The best shape of cluster for the extended Hubbard model on the sawtooth chain at n = 1

Spin-½ electrons move on an infinite one-dimensional lattice with sites A and B in each cell. Each cell's bonds, with the far end's cell offset in brackets, are of two types:
  α (base): A–A(1), with t = 1
  β (teeth): A–B, B–A(1), with t = 2
Coordination numbers are 4 for A, and 2 for B.

  H = Σ_bonds [−t T_ij + V q_i q_j] + Σ_sites (U/2) q_i²,

with T_ij = Σ_σ (c†_iσ c_jσ + h.c.) and q_i = n_i − 1. Here V = −0.5 and U = 12. There is n = 1 electron per site, and e is the ground-state energy per site.

Which of these clusters of four sites gives the highest lower bound on e? Sites are named by position, so B1 is site B of cell 1.
  (a) A0 A1 A2 B2
  (b) B0 A1 A2 B2
  (c) A0 B0 A1 A2
  (d) A0 B0 A1 B1

Bounds are rounded outwards (lower ones down, upper ones up). Gaps come from the printed numbers.

Averaging a ground state over the lattice's symmetries keeps its energy and gives equivalent terms equal means. So if a cluster operator h has the same total coefficient, for each type of term, as one cell of H − μ Σ q_i, then 2e = ⟨h⟩, which is at least the lowest level λ of h over all sectors of particle number and Sᶻ. Each bound has its own best μ, and a cluster's means refer to a mixture of the lowest states of h with the right density. A cell has one α bond and two β bonds, so with the sites numbered as listed, equal weights are:
cluster | bonds | shape | weight of a bond (α, β) | of a site (A, B)
(a) | α 12 23, β 34 | path | 1/2, 2 | 1/3, 1
(b) | α 23, β 12 34 | path | 1, 1 | 1/2, 1/2
(c) | α 13 34, β 12 23 | triangle, one dangling site | 1/2, 1 | 1/3, 1
(d) | α 13, β 12 23 34 | triangle, one dangling site | 1, 2/3 | 1/2, 1/2

Upper bounds come from trial states. Uncorrelated sites, filled at random so as to minimize just the on-site terms, have energy 0. A Hartree–Fock state (local spins up to 0.45, hardly any net spin) gives e ≤ −0.6304. Matrix-product states of bond dimension 16, 40 and 100 give e ≤ −0.8302, −0.8321 and −0.8322. A gap is the distance from a lower bound to −0.8322, relative to the energy 0.8322 gained over the uncorrelated sites.

Each bound is at its best μ. N lists the particle numbers in one optimal mixture, with uncertified probabilities.
cluster | equal weights | optimized weights | gap | N | seconds
(a) | −2.4711 | −1.9843 | 138% | 2 (0.01), 3 (0.14), 4 (0.71), 5 (0.13), 6 (0.01) | 0.1
(b) | −1.9823 | −1.9823 | 138% | 4 | <0.1
(c) | −1.3159 | −1.0972 | 32% | 3 (0.043), 4 (0.903), 5 (0.054) | 0.1
(d) | −1.1947 | −0.9492 | 14% | 4 | 0.2

Cluster (d) is best either way. Here a cluster with more bonds always gives the better optimized bound. Reweighting helps (a) most, by 0.4868.

The weights of (a), at μ = 0, round to
  h = −T_23 − 4 T_34 + 6 q_3² + 6 q_4² − 0.5 q_2 q_3 − q_3 q_4.
With 0, 1, 2, … electrons the lowest levels are about 10.50, 1.69, −3.967, −3.969, −3.969, −3.969, −3.967, 1.69, 10.50. The proved minimum gives e ≥ −3.9690/2 = −1.9845. A separate certificate, not shown, has less rounded coefficients, and its own minimum over all particle numbers gives −1.9843.

The weights of (c), at μ = 1.51, round to
  h = −T_13 − 1.98 T_12 − 2.02 T_23 + 2.24 q_1² + 3.69 q_3² + 0.07 q_4² + 6 q_2² − 3.11 q_1 q_3 + 2.61 q_3 q_4 − 1.05 q_1 q_2 + 0.05 q_2 q_3 − 0.72 q_1 − 0.79 q_3 − 1.51 q_2.
The levels are about 13.52, 5.36, 0.02, −2.203, −2.194, −2.209, −0.39, 2.29, 7.48. The proved minimum gives e ≥ −2.2088/2 = −1.1044. A separate certificate with less rounded coefficients gives −1.0972.

For (d), at μ = 1.71, h is the sum over rows of the coefficient times the average of the operators.
operators | equal share | mean at equal shares (uncertified) | optimized coefficient, rounded
T_ij on β bonds, total −4:
  T_12 | 1/3 | 1.25 | −1.62
  T_23 | 1/3 | 0.52 | −2
  T_34 | 1/3 | 1.26 | −0.38
q_i² on A, total 6:
  q_1² | 1/2 | 0.13 | 0.8
  q_3² | 1/2 | 0.17 | 5.2
q_i² on B, total 6:
  q_2² | 1/2 | 0.16 | 6.03
  q_4² | 1/2 | 0.13 | −0.03
q_i q_j on β bonds, total −1:
  q_1 q_2 | 1/3 | −0.11 | −2.8
  q_2 q_3 | 1/3 | −0.04 | −0.48
  q_3 q_4 | 1/3 | −0.11 | 2.28
q_i on A, total −1.71:
  q_1 | 1/2 | −0.02 | −0.87
  q_3 | 1/2 | 0.02 | −0.84
q_i on B, total −1.71:
  q_2 | 1/2 | −0.03 | −1.8
  q_4 | 1/2 | 0.03 | 0.09
The terms that leave no choice add −T_13 − 0.5 q_1 q_3.
The levels are about 13.92, 5.25, −0.68, −1.897, −1.898, −1.903, −1.75, 0.64, 7.08. The proved minimum gives e ≥ −1.9035/2 ≥ −0.9518. A separate certificate with less rounded coefficients gives −0.9492. Equal weights let ⟨T_34⟩ exceed ⟨T_23⟩ by 0.74, and the optimum brings both to about 0.90.

The gap 0.1170 of (d) splits among the terms of H by the difference of their uncertified means:
term | coefficient per site | mean in the bound | in the best trial state | part of the gap
T_ij on α bonds | −0.5 | 0.0057 | 0.0816 | −0.038
T_ij on β bonds | −2 | 0.9025 | 0.7546 | 0.296
q_i² on A | 3 | 0.1358 | 0.1166 | −0.058
q_i² on B | 3 | 0.1390 | 0.1136 | −0.076
q_i q_j on α bonds | −0.25 | −0.0080 | −0.0051 | −0.001
q_i q_j on β bonds | −0.5 | −0.0639 | −0.0512 | −0.006

Two shapes can share H, each adding its own λ. Pairing (d) with (a), (b) or (c) gains nothing at this precision.

Result: −0.9492 ≤ e ≤ −0.8322, a gap of 14%. The lower bound comes from the separate certificate for cluster (d). The best mean-field energy found, −0.6304, is too high by 0.2018 to 0.3188.

With U and V tripled, the optimized bounds become (a) −0.8178, (b) −0.8173, (c) −0.4135 and (d) −0.3258, so the lead is unchanged.